Bound states of a network with nine attractive vertices and one lead

The wires are AB, BC, CF, HI, JL, KL, LM, MN of length 1; AI, CD, DE, EG, FH, GJ, HK of length 2. A half-infinite lead starts at J. A continuous ψ has the energy ∫ψ′² + Σαψ(vertex)², with α = −2 at A, C, I, M and N; α = −1 at E, F, G and K; α = 0 at H, J and L; α = 1 at B and D. Count the levels λ = −κ² below the continuum, and bound them.

Bounds on λ and κ are rounded outwards (lower ones down, upper ones up), and for the supersolution κ coth κℓ is rounded down and κ/sinh κℓ up. Percentages and factors come from the printed bounds, and are rounded up.

For given vertex values, named after the vertices, the least energy is approached with ψ linear on the wires and nearly constant on the leads:

−A²/2 + 3B² + C²/2 + 2D² + F²/2 + 2H² − I²/2 + 3J²/2 + K²/2 + 3L² − N² − 2AB − AI − 2BC − CD − 2CF − DE − EG − FH − GJ − 2HI − HK − 2JL − 2KL − 2LM − 2MN
= −(N + M)² + (M − L)² − (1/2)(A + 2B + I)² + 5(B − C/5 + I/5)² + 2(D − C/4 − E/4)² − (1/8)(E + C + 4G)² + (1/2)(F − 2C − H)² + 2(G + C/4 − J/4)² − (1/5)(I − C + 5H)² − (13/8)(C + 16H/13 − J/13)² + (233/26)(H − 4J/233 − 13K/233)² + (322/233)(J − K/161 − 233L/322)² + (76/161)(K − 81L/38)² − (33/38)L².

With six negative squares, there are exactly six negative levels.

Cutting every wire at its midpoint lowers all levels, and forcing ψ = 0 at a vertex's neighbours raises the lowest. Either way, each attractive vertex is left at the centre of a star, whose κ solves one equation.

vertex | cut star | pinned star
A, I | κ[tanh(κ/2) + tanh(κ)] = 2, κ ≤ 1.362 | κ[coth(κ) + coth(2κ)] = 2, κ ≥ 0.742
C | κ[2 tanh(κ/2) + tanh(κ)] = 2, κ ≤ 1.107 | unbound: Σ1/ℓ = 5/2 ≥ 2
E, G | κ[2 tanh(κ)] = 1, κ ≤ 0.772 | unbound: Σ1/ℓ = 1 ≥ 1
F, K | κ[tanh(κ/2) + tanh(κ)] = 1, κ ≤ 0.888 | unbound: Σ1/ℓ = 3/2 ≥ 1
M | κ[2 tanh(κ/2)] = 2, κ ≤ 1.544 | unbound: Σ1/ℓ = 2 ≥ 2
N | κ[tanh(κ/2)] = 2, κ ≤ 2.4 | κ[coth(κ)] = 2, κ ≥ 1.91

So −5.76 ≤ λ₁ ≤ −3.64.

For given vertex values, the least energy plus κ²∫ψ² is a quadratic form. Its matrix Q has the diagonal α + κ×(leads) + Σκ coth κℓ and the off-diagonals −κ/sinh κℓ. At κ = 2.07, (κ coth κℓ, κ/sinh κℓ) is (2.136, 0.531) for ℓ = 1; (2.071, 0.066) for ℓ = 2. Rounded down and applied to (1, 1, 1, 1, 1, 1, 1, 1, 1, 1, 1, 1, 5, 20), Q gives

A: 2.207×1 − 0.531×1 − 0.066×1 = 1.61
B: 5.272×1 − 0.531×(1 + 1) = 4.21
C: 4.343×1 − 0.531×(1 + 1) − 0.066×1 = 3.215
D: 5.142×1 − 0.066×(1 + 1) = 5.01
E: 3.142×1 − 0.066×(1 + 1) = 3.01
F: 3.207×1 − 0.531×1 − 0.066×1 = 2.61
G: 3.142×1 − 0.066×(1 + 1) = 3.01
H: 6.278×1 − 0.066×(1 + 1) − 0.531×1 = 5.615
I: 2.207×1 − 0.066×1 − 0.531×1 = 1.61
J: 6.277×1 − 0.066×1 − 0.531×1 = 5.68
K: 3.207×1 − 0.066×1 − 0.531×1 = 2.61
L: 6.408×1 − 0.531×(1 + 1 + 5) = 2.691
M: 2.272×5 − 0.531×(1 + 20) = 0.209
N: 0.136×20 − 0.531×5 = 0.065

Such a positive vector with no negative row (a supersolution) makes Q positive semidefinite, so λ₁ ≥ −4.2849. In general Q has one negative pivot for each level below −κ². Take the pivots from A to N.

At κ = 2.061 they are 2.19, 5.13, 4.26, 5.12, 3.12, 3.12, 3.12, 6.25, 2.14, 6.25, 3.19, 6.25, 2.21, 0.00028, and at 2.06 the negative one is N's −0.00086, so −4.2478 ≤ λ₁ ≤ −4.2436.
At κ = 1.078 they are 0.468, 2.25, 1.52, 3.17, 1.19, 1.01, 1.16, 3.51, 0.0075, 3.49, 0.943, 3.15, 0.502, −2.01, and at 1.077 the negative ones are M's −3.7 and N's −0.46, so −1.1621 ≤ λ₂ ≤ −1.1599.
At κ = 0.755 they are 0.016, −49.7, 1.22, 2.56, 0.617, 0.304, 0.464, 2.44, 0.011, 2.48, 0.331, 0.962, −0.496, 0.855, and at 0.754 the negative ones are B's −54, K's −0.066 and N's −3.5, so −0.5701 ≤ λ₃ ≤ −0.5685.
At κ = 0.661 they are −0.096, 12.3, 0.975, 2.38, 0.464, −0.047, 0.261, 5.15, 0.107, 1.88, 0.464, 0.815, −0.780, 0.253, and at 0.66 the negative ones are A's −0.097, F's −0.051, M's −1.2 and N's −0.12, so −0.4370 ≤ λ₄ ≤ −0.4356.
At κ = 0.612 they are −0.150, 9.12, 0.875, 2.28, 0.388, −0.254, 0.077, 3.02, −0.135, 0.390, 0.921, 0.849, −0.798, 0.230, and at 0.611 the negative ones are A's −0.15, F's −0.26, I's −0.14, M's −7.0 and N's −0.75, so −0.3746 ≤ λ₅ ≤ −0.3733.
At κ = 0.308 they are −0.407, 5.44, 0.447, 1.63, −0.012, 5.18, −7.80, 2.26, −0.614, 1.93, 0.582, 0.914, −0.998, 0.0026, and at 0.307 the negative ones are A's −0.41, E's −0.013, G's −8.1, I's −0.62, M's −1.0 and N's −0.0023, so −0.09487 ≤ λ₆ ≤ −0.09424.

Against those upper bounds, κ² of the deepest cut stars overstates the binding energies by at most 36%, a factor of 2.1, a factor of 3.3, a factor of 4.3, a factor of 3.3 and a factor of 8.4, and the supersolution, with κ set just above the numerical ground state's, overstates the first by at most 0.98%.